Sum-rule bounds on the π polarizability of 3,4-dimethylenepyrrole

3,4-Dimethylenepyrrole, C₆H₇N, is the planar ring NH–CH–C(CH₂)–C(CH₂)–CH, numbered 1 to 5 in that order, with C6 on C3 and C7 on C4. The ring atoms lie on a circle in the yz plane, with z pointing from its centre to N1 and numbers increasing from +z towards +y, and outside bonds are radial (120° angles within substituents). Its bonds, and their symmetric copies, are N1–C2 = 1.35, C2–C3 = 1.44, C3–C4 = 1.51, C3–C6 = 1.36, N–H = 1.01 and C–H = 1.09 Å. Ĥ is the Coulomb Hamiltonian of 8 π electrons (42 more are frozen) in 7 orbitals: π₁² π₂² π₃² π₄² of Hartree–Fock (RHF) in cc-pVDZ, and the 3 virtual π combinations closest to the STO-3G space. Its rounded integrals define a finite-basis problem, not the continuum one. Energies are in Eh, with totals counted from E(RHF) = −285.624 Eh. The Fock levels are π₁ −0.580 (50% on N1), π₂ −0.407 (25% each on C3 and C4), π₃ −0.360, π₄ −0.199 (29% each on C2 and C5), π₅ 0.143 (24% each on C6 and C7), π₆ 0.327 (20% each on C2 and C5) and π₇ 0.425 (32% each on C3 and C4). Percentages are uncertified weights of orbitals on atoms and, below, of vectors in excitations i → a of the RHF determinant (only the largest are listed).

ψ is the lowest of 254 ¹A₁ states (in C₂v). An excited state n, at ω above it, has strength s = |⟨n|Y|ψ⟩|², where Y sums the electrons' coordinates. Bound α_yy = 2Σs/ω, and likewise α_zz, in atomic units, from the sums m_k = Σsωᵏ, which are expectation values in ψ, and a sharp floor under ω. Bounds are rounded outwards. Widths are taken from the printed bounds; other table entries, intermediate steps and diagnostics use unrounded values.

Y takes ψ into 236 excited ¹B₂ states, as 59% π₄ → π₅ and 23% π₃ → π₆. The lowest (66% π₄ → π₅) has ω ≥ Δ = 0.205. Both ψ and Δ come from an untimed diagonalization, and are then verified. The sums are m₀ = 6.20974, m₁ = 1.99905, m₂ = 0.755337 and m₃ = 0.333620. Putting every ω at Δ gives Unsöld's α_yy ≤ 2m₀/Δ = 12.419/0.205 ≈ 60.6. The mean is a₁ = m₁/m₀ = 0.32192, so by convexity α_yy ≥ 12.419/0.32192 ≈ 38.5. With the variance b₁² = m₂/m₀ − a₁² ≈ 0.01800, the worst case is a 2×2 matrix with elements a₁, b₁ and a* that has one level at Δ. That needs a* = 0.205 + 0.01800/(0.32192 − 0.205) ≈ 0.3590, so α_yy ≤ 12.419/(0.32192 − 0.01800/0.3590) ≈ 45.7. From m₃ the true element is a₂ ≈ 0.4872, and 12.419/(0.32192 − 0.01800/0.4872) ≈ 43.5 is a lower bound again. In general the sums through m_2k fix k Lanczos steps, and α_yy = 2m₀/(a₁ − b₁²/(a₂ − b₂²/…)). As the derivatives of 1/ω alternate in sign, this is too low when cut off after a_k (Gauss), and too high when closed by the a* that puts a pole at Δ (Radau):
k | a_k | b_k | a* | α_yy ≥ | ≤ | width/middle
1 | 0.3219 | 0.1342 | 0.3590 | 38.5 | 45.7 | 17%
2 | 0.4872 | 0.2409 | 0.6575 | 43.5 | 44.9 | 3.2%
3 | 0.9997 | 0.3831 | 0.6338 | 44.35 | 44.65 | 0.67%
4 | 1.109 | 0.4644 | 0.6586 | 44.500 | 44.576 | 0.17%
5 | 1.375 | 0.6462 | 0.7883 | 44.528 | 44.553 | 0.056%
6 | 1.338 | 0.7061 | 1.113 | 44.5388 | 44.5479 | 0.020%

The 6 steps take 1 ms. At k = 2, Gauss puts the rounded strengths 4.733 at 0.247 and 1.477 at 0.562, and Radau 3.145 at 0.205, 2.917 at 0.422 and 0.148 at 0.840. The uncertified spectrum's main lines are 2.34 at 0.206 (66% π₄ → π₅), 1.41 at 0.254 (23% π₄ → π₆) and 1.81 at 0.446 (59% π₃ → π₆). Radau's pole at Δ gives 68% of its bound, and the real level 51% of α_yy. The upper side has 25% of the unrounded slack. The oscillator strengths sum to 2m₁ = 4.00, against 8 active electrons.

Z takes ψ into 253 excited ¹A₁ states, as 45% π₂ → π₅ and 38% π₄ → π₇. The lowest (34% π₄² → π₅²) has ω ≥ Δ = 0.223. Here m₀ = 5.177, so α_zz ≤ 10.35/0.223 ≈ 46.5, and then:
k | a_k | b_k | a* | α_zz ≥ | ≤ | width/middle
1 | 0.4305 | 0.07738 | 0.2519 | 24.0 | 25.5 | 6.1%
2 | 0.7156 | 0.2964 | 0.4124 | 24.53 | 24.74 | 0.85%
3 | 0.8545 | 0.4162 | 0.6149 | 24.612 | 24.665 | 0.22%

By each table's last row, the difference α_yy − α_zz lies in [19.8738, 19.9359], and its sign is settled at k = 1. At a frequency ν < 0.205, 2/ω becomes 1/(ω − ν) + 1/(ω + ν). At k = 6, the ν² coefficient of α_yy lies in [760.8, 764.2], and α_yy(ν) in:
ν | k = 1 | k = 2 | k = 6
0.061 | [40.0, 49.3] | [46.1, 48.2] | [47.601, 47.629]
0.12 | [44.8, 64.5] | [55.6, 62.1] | [60.11, 60.36]
0.18 | [56.1, 163.5] | [87.6, 151.3] | [123, 134]